Squares of differential operators for a position-dependent mass

(a) On the line, with p = −i d/dx, let H = 2px²p + p² + x⁴ − 2x. Enclose E₀, the infimum of ⟨H⟩.
(b) As in (a), with H = 3px²p + p² + x⁴ − 2x.

Bounds are rounded outwards (lower ones down, upper ones up). Gaps and percentages come from the rounded numbers as printed.

(a) H is real, so take ψ real. Products are reduced by parts: ∫fψψ′ = −½∫f′ψ².

The squares
  ‖x²ψ + (1/2)ψ′ − (1/2)ψ‖² = ⟨(1/4)p² + x⁴ − x² − x + 1/4⟩
  2‖xψ′‖² = ⟨2px²p⟩
  (3/4)‖ψ′ + (10/9)xψ − (5/9)ψ‖² = ⟨(3/4)p² + (25/27)x² − (25/27)x − 65/108⟩
  (2/27)‖xψ − (1/2)ψ‖² = ⟨(2/27)x² − (2/27)x + 1/54⟩
add up to ⟨H − 1/3⟩, so E₀ ≥ 1/3 > 0.33.

Mixing xψ′ into the squares does better:
  ‖x²ψ + (7/5)xψ′ − (1/15)ψ′ + (1/3)ψ‖² = ⟨(49/25)px²p − (14/75)pxp + (1/225)p² + x⁴ − (53/15)x² + (2/15)x − 16/45⟩
  (1/25)‖xψ′ + (7/3)ψ′ + (25/6)xψ − (5/6)ψ‖² = ⟨(1/25)px²p + (14/75)pxp + (49/225)p² + (25/36)x² − (11/18)x − 59/180⟩
  (7/9)‖ψ′ + (19/10)xψ − (18/35)ψ‖² = ⟨(7/9)p² + (2527/900)x² − (38/25)x − 4007/3150⟩
  (7/225)‖xψ − (1/28)ψ‖² = ⟨(7/225)x² − (1/450)x + 1/25200⟩
These add up to ⟨H − 219/112⟩, so E₀ ≥ 219/112 > 1.95.

The state e^(−3(x − 1/4)²/4) has ⟨px²p⟩ = 51/64, ⟨p²⟩ = 3/4, ⟨x⁴⟩ = 355/768 and ⟨x⟩ = 1/4, so E₀ ≤ 51/32 + 3/4 + 355/768 − 1/2 = 1771/768 < 2.31.

So 1.95 ≤ E₀ ≤ 2.31, a gap of 15% of the height above the least value of H's Weyl symbol (2.38). Numerically (uncertified) E₀ ≈ 2.191. On the same scale the lower bounds 0.33 and 1.95 miss it by 78% and 10%, and the upper by 5.0%.

(b) The squares
  ‖x²ψ + (1/2)ψ′ − (1/2)ψ‖² = ⟨(1/4)p² + x⁴ − x² − x + 1/4⟩
  3‖xψ′‖² = ⟨3px²p⟩
  (3/4)‖ψ′ + (10/9)xψ − (5/9)ψ‖² = ⟨(3/4)p² + (25/27)x² − (25/27)x − 65/108⟩
  (2/27)‖xψ − (1/2)ψ‖² = ⟨(2/27)x² − (2/27)x + 1/54⟩
add up to ⟨H − 1/3⟩, so E₀ ≥ 1/3 > 0.33.

Mixing xψ′ into the squares does better:
  ‖x²ψ + (17/10)xψ′ − (1/10)ψ′ + (1/2)ψ‖² = ⟨(289/100)px²p − (17/50)pxp + (1/100)p² + x⁴ − (41/10)x² + (1/5)x − 3/5⟩
  (11/100)‖xψ′ + (17/11)ψ′ + (40/11)xψ − (5/11)ψ‖² = ⟨(11/100)px²p + (17/50)pxp + (289/1100)p² + (16/11)x² − (64/55)x − 6/11⟩
  (8/11)‖ψ′ + (19/10)xψ − (3/8)ψ‖² = ⟨(8/11)p² + (722/275)x² − (57/55)x − 563/440⟩
  (1/50)‖xψ‖² = ⟨(1/50)x²⟩
These add up to ⟨H − 97/40⟩, so E₀ ≥ 97/40 > 2.42.

The state e^(−3(x − 1/4)²/4) has ⟨px²p⟩ = 51/64, ⟨p²⟩ = 3/4, ⟨x⁴⟩ = 355/768 and ⟨x⟩ = 1/4, so E₀ ≤ 153/64 + 3/4 + 355/768 − 1/2 = 2383/768 < 3.11.

So 2.42 ≤ E₀ ≤ 3.11, a gap of 27% of the height above the least value of H's Weyl symbol (2.54). Numerically (uncertified) E₀ ≈ 2.848. On the same scale the lower bounds 0.33 and 2.42 miss it by 99% and 17%, and the upper by 10%.